Temple's inequality for a quadratic-plus-quartic potential in two dimensions

(a) A particle in two dimensions has H = −∇² + V with V = r⁴ + r²/4 (ħ²/2m = 1). E₀ is its lowest energy with angular momentum ℓ = 2. Enclose E₀ from the mean and variance of H in simple states, with a proved bound on the next level.
(b) As in (a), with ℓ = 3.

Bounds are rounded outwards (lower ones down, upper ones up), ρ is rounded down, and energy variances are rounded up. Gaps and percentages come from the rounded numbers as printed.

(a) Writing ψ = r²e^(2iθ)f(r) makes f a radial function in 6 dimensions, with ∇²f = f″ + 5f′/r and weight r⁵.

Let E₁ be the next level in this sector. The harmonic potential V₀ = 4r² has levels eₙ = 2(4n + 6). Since
  V − V₀ + 225/64 = r⁴ − 15r²/4 + 225/64 = (r² − 15/8)² ≥ 0
min–max gives E₁ ≥ 20 − 225/64 = 1055/64.

If E₁ ≥ ρ, then (H − E₀)(H − ρ) ≥ 0, so a state of mean energy η < ρ and variance σ² gives Temple's bounds η − σ²/(ρ − η) ≤ E₀ ≤ η. Take ρ = 49/3.

For f = φ = e^(−r²), (H − 12)f = (r⁴ − 15r²/4)φ. Averaging over the normalized φ², ⟨rⁿ⁺²⟩/⟨rⁿ⟩ = (n + 6)/4, so ⟨r²⟩ = 3/2, ⟨r⁴⟩ = 3, ⟨r⁶⟩ = 15/2 and ⟨r⁸⟩ = 45/2. Then
  (f, (H − 12)f) = ⟨r⁴ − 15r²/4⟩ = 3 − 45/8 = −21/8
  ‖(H − 12)f‖² = ⟨r⁸ − 15r⁶/2 + 225r⁴/16⟩ = 45/2 − 225/4 + 675/16 = 135/16
so η = 12 − 21/8 = 75/8 and σ² = 135/16 − (21/8)² = 99/64. Thus E₀ ≥ 75/8 − (99/64)/(49/3 − 75/8) = 3057/334 > 9.1526.

For f = (1 + 2r²/3)φ with φ = e^(−4r²/3), (H − 9)f = (2r⁶/3 − 193r⁴/54 + 59r²/12 − 1)φ. Averaging over the normalized φ², ⟨rⁿ⁺²⟩/⟨rⁿ⟩ = 3(n + 6)/16, so ⟨r²⟩ = 9/8, ⟨r⁴⟩ = 27/16, ⟨r⁶⟩ = 405/128, ⟨r⁸⟩ = 3645/512, ⟨r¹⁰⟩ = 76545/4096 and ⟨r¹²⟩ = 229635/4096. Then
  ‖f‖² = ⟨4r⁴/9 + 4r²/3 + 1⟩ = 3/4 + 3/2 + 1 = 13/4
  (f, (H − 9)f) = ⟨4r⁸/9 − 139r⁶/81 − 8r⁴/27 + 17r²/4 − 1⟩ = 405/128 − 695/128 − 1/2 + 153/32 − 1 = 65/64
  ‖(H − 9)f‖² = ⟨4r¹²/9 − 386r¹⁰/81 + 56365r⁸/2916 − 11819r⁶/324 + 13531r⁴/432 − 59r²/6 + 1⟩ = 25515/1024 − 182385/2048 + 281825/2048 − 59095/512 + 13531/256 − 177/16 + 1 = 865/1024
so η = 9 + (65/64)/(13/4) = 149/16 and σ² = (865/1024)/(13/4) − (5/16)² = 135/832. Thus E₀ ≥ 149/16 − (135/832)/(49/3 − 149/16) > 9.2893.

So 9.2893 ≤ E₀ ≤ 9.3125, a gap of 0.25% of the height above the bottom of the well. Numerically (uncertified) E₀ ≈ 9.30557. On the same scale the lower bounds 9.1526 and 9.2893 miss it by 1.6% and 0.17%, and the upper bounds 9.3750 and 9.3125 by 0.75% and 0.074%. With the numerical E₁ ≈ 18.82 for ρ, the last state would give about 9.29543 (uncertified).

(b) Writing ψ = r³e^(3iθ)f(r) makes f a radial function in 8 dimensions, with ∇²f = f″ + 7f′/r and weight r⁷.

The harmonic potential V₀ = 25r²/4 has levels eₙ = (5/2)(4n + 8). Since
  V − V₀ + 9 = r⁴ − 6r² + 9 = (r² − 3)² ≥ 0
min–max gives E₁ ≥ 30 − 9 = 21.

Take ρ = 21.

For f = φ = e^(−7r²/6), (H − 56/3)f = (r⁴ − 187r²/36)φ. Averaging over the normalized φ², ⟨rⁿ⁺²⟩/⟨rⁿ⟩ = 3(n + 8)/14, so ⟨r²⟩ = 12/7, ⟨r⁴⟩ = 180/49, ⟨r⁶⟩ = 3240/343 and ⟨r⁸⟩ = 9720/343. Then
  (f, (H − 56/3)f) = ⟨r⁴ − 187r²/36⟩ = 180/49 − 187/21 = −769/147
  ‖(H − 56/3)f‖² = ⟨r⁸ − 187r⁶/18 + 34969r⁴/1296⟩ = 9720/343 − 33660/343 + 174845/1764 = 51725/1764
so η = 56/3 − 769/147 = 1975/147 and σ² = 51725/1764 − (769/147)² < 1.96. Thus E₀ ≥ 1975/147 − 1.96/(21 − 1975/147) > 13.176.

So 13.176 ≤ E₀ ≤ 13.436, a gap of 2.0% of the height above the bottom of the well. Numerically (uncertified) E₀ ≈ 13.3096. On the same scale the lower bound misses it by 1.0%, and the upper by 0.95%. With the numerical E₁ ≈ 23.61 for ρ, this state would give about 13.2427 (uncertified).